Quantum Max Cut on a graph with 7 vertices and 12 edges

On 7 qubits, hᵢⱼ = (1 − SWAPᵢⱼ)/2 projects on a singlet. Bound the top eigenvalue λ of Σ hᵢⱼ over the 12 edges 1–2, 1–5, 2–3, 2–5, 2–6, 3–4, 3–5, 4–5, 4–6, 5–6, 5–7, 6–7.

Bounds are rounded outwards (lower ones down, upper ones up). Percentages come from the printed bounds, and the share of λ that the matching achieves is rounded down.

Any state's score bounds λ from below. A maximum cut, {1,3,6,7} | {2,4,5}, misses 2–5, 4–5, 6–7, and scores 9/2 as a product state. Singlets on the matching 2–6, 3–4, 5–7 leave 1/4 on the other edges, and score 3 + 9/4 = 5.25.

From above, a star of d edges has Σh ≤ (d+1)/2, so the positive parts of 2⟨h⟩ − 1 form a fractional matching. Its dual, yᵢ + yⱼ ≥ 1 with y = 1/2 on every vertex, gives λ ≤ (12 + 3.5)/2 = 7.75.

Squares of Hermitian operators are nonnegative, and expand by h² = h and {hᵢⱼ, hᵢₖ} = (hᵢⱼ + hᵢₖ − hⱼₖ)/2. Images are under (1 7)(2 6)(3 4).
  (7 − 3(h₁₂ + h₂₆) − 4h₂₃ − 2h₂₅)² = 49 − 19.5(h₁₂ + h₂₆) − 24h₂₃ − 14h₂₅ − 6(h₁₃ + h₃₆) − 3(h₁₅ + h₅₆) − 4.5h₁₆ − 4h₃₅, weight 8, 2 images
  (10 − 6h₂₃ − 5h₃₄ − 4h₃₅)² = 100 − 57h₂₃ − 50h₃₄ − 42h₃₅ − 15h₂₄ − 12h₂₅ − 10h₄₅, weight 2, 2 images
  (4 − 2(h₁₅ + h₅₇) − (h₃₅ + h₄₅))² = 16 − 8(h₁₅ + h₅₇) − 4.5(h₃₅ + h₄₅) − (h₁₃ + h₁₄ + h₃₇ + h₄₇) − 2h₁₇ − 0.5h₃₄, weight 16
  (3 − 2(h₁₂ + h₁₅ + h₂₅))² = 9 − 6(h₁₂ + h₁₅ + h₂₅), weight 26, 2 images
  (3 − 2(h₃₄ + h₃₅ + h₄₅))² = 9 − 6(h₃₄ + h₃₅ + h₄₅), weight 17
The weighted sum is ≥ 0, with constant 2×8×49 + 2×2×100 + 16×16 + 2×26×9 + 17×9 = 2061. Dropping non-edges, each coefficient of −h should reach 310:
  1–2, 6–7: 8×19.5 + 26×6 = 312
  1–5, 5–7: 8×3 + 16×8 + 26×6 = 308, short by 2 each
  2–3, 4–6: 8×24 + 2×57 = 306, short by 4 each
  2–5, 5–6: 8×14 + 8×3 + 2×12 + 26×6 = 316
  2–6: 2×8×19.5 = 312
  3–4: 2×2×50 + 16×0.5 + 17×6 = 310
  3–5, 4–5: 8×4 + 2×42 + 2×10 + 16×4.5 + 17×6 = 310
Since h ≤ 1, λ ≤ (2061 + 12)/310 < 6.6871.

Diagonalization certifies 6.25315 ≤ λ ≤ 6.25316. Measured from the lower end, the stars are 24% off and these squares 6.9%. At level k of a hierarchy, a semidefinite program finds the best sum of squares of degree-k polynomials in Paulis or swaps:
  Pauli level 1 (12 moments): λ ≤ 8.3693, 34% off
  swap level 1 (69 moments): λ ≤ 6.3053, 0.83% off
  Pauli level 2 (69 moments): λ ≤ 6.2636, 0.17% off
  swap level 2 (125 moments, 0.5 s): λ ≤ 6.25316, <0.001% off

Uncertified ⟨h⟩ at swap level 1 (in brackets, the top eigenstate), for one edge of each symmetry class: 0.58 (0.52) on 1–2, 0.64 (0.66) on 1–5, 0.71 (0.73) on 2–3, 0.22 (0.23) on 2–5, 0.61 (0.63) on 2–6, 0.67 (0.64) on 3–4, 0.36 (0.36) on 3–5. The relaxation puts 7.621 on the 21 pairs within {1…7}, where a total spin ≥ 1/2 allows (7 − 1)(7 + 3)/8 = 7.5. That constraint alone gives 6.2816, closing 45% of the gap.

Total spin 7/2 scores 0. For each lower total spin S, the top eigenvalue, and its bound from swap level 1 with ⟨hS²⟩ = S(S+1)⟨h⟩ imposed:
  S = 5/2, irrep [6,1], dimension 7 − 1 = 6: 3.5; bound 3.501
  S = 3/2, irrep [5,2], dimension 21 − 7 = 14: x/2 ≈ 5.407, where x³ − 26x² + 221x − 614 = 0; bound 5.407
  S = 1/2, irrep [4,3], dimension 35 − 21 = 14: 6.253; bound 6.264
Only S = 1/2 has a bound reaching λ.

By the printed squares alone, the matching achieves 5.25/6.6871 ≥ 78.5% of λ.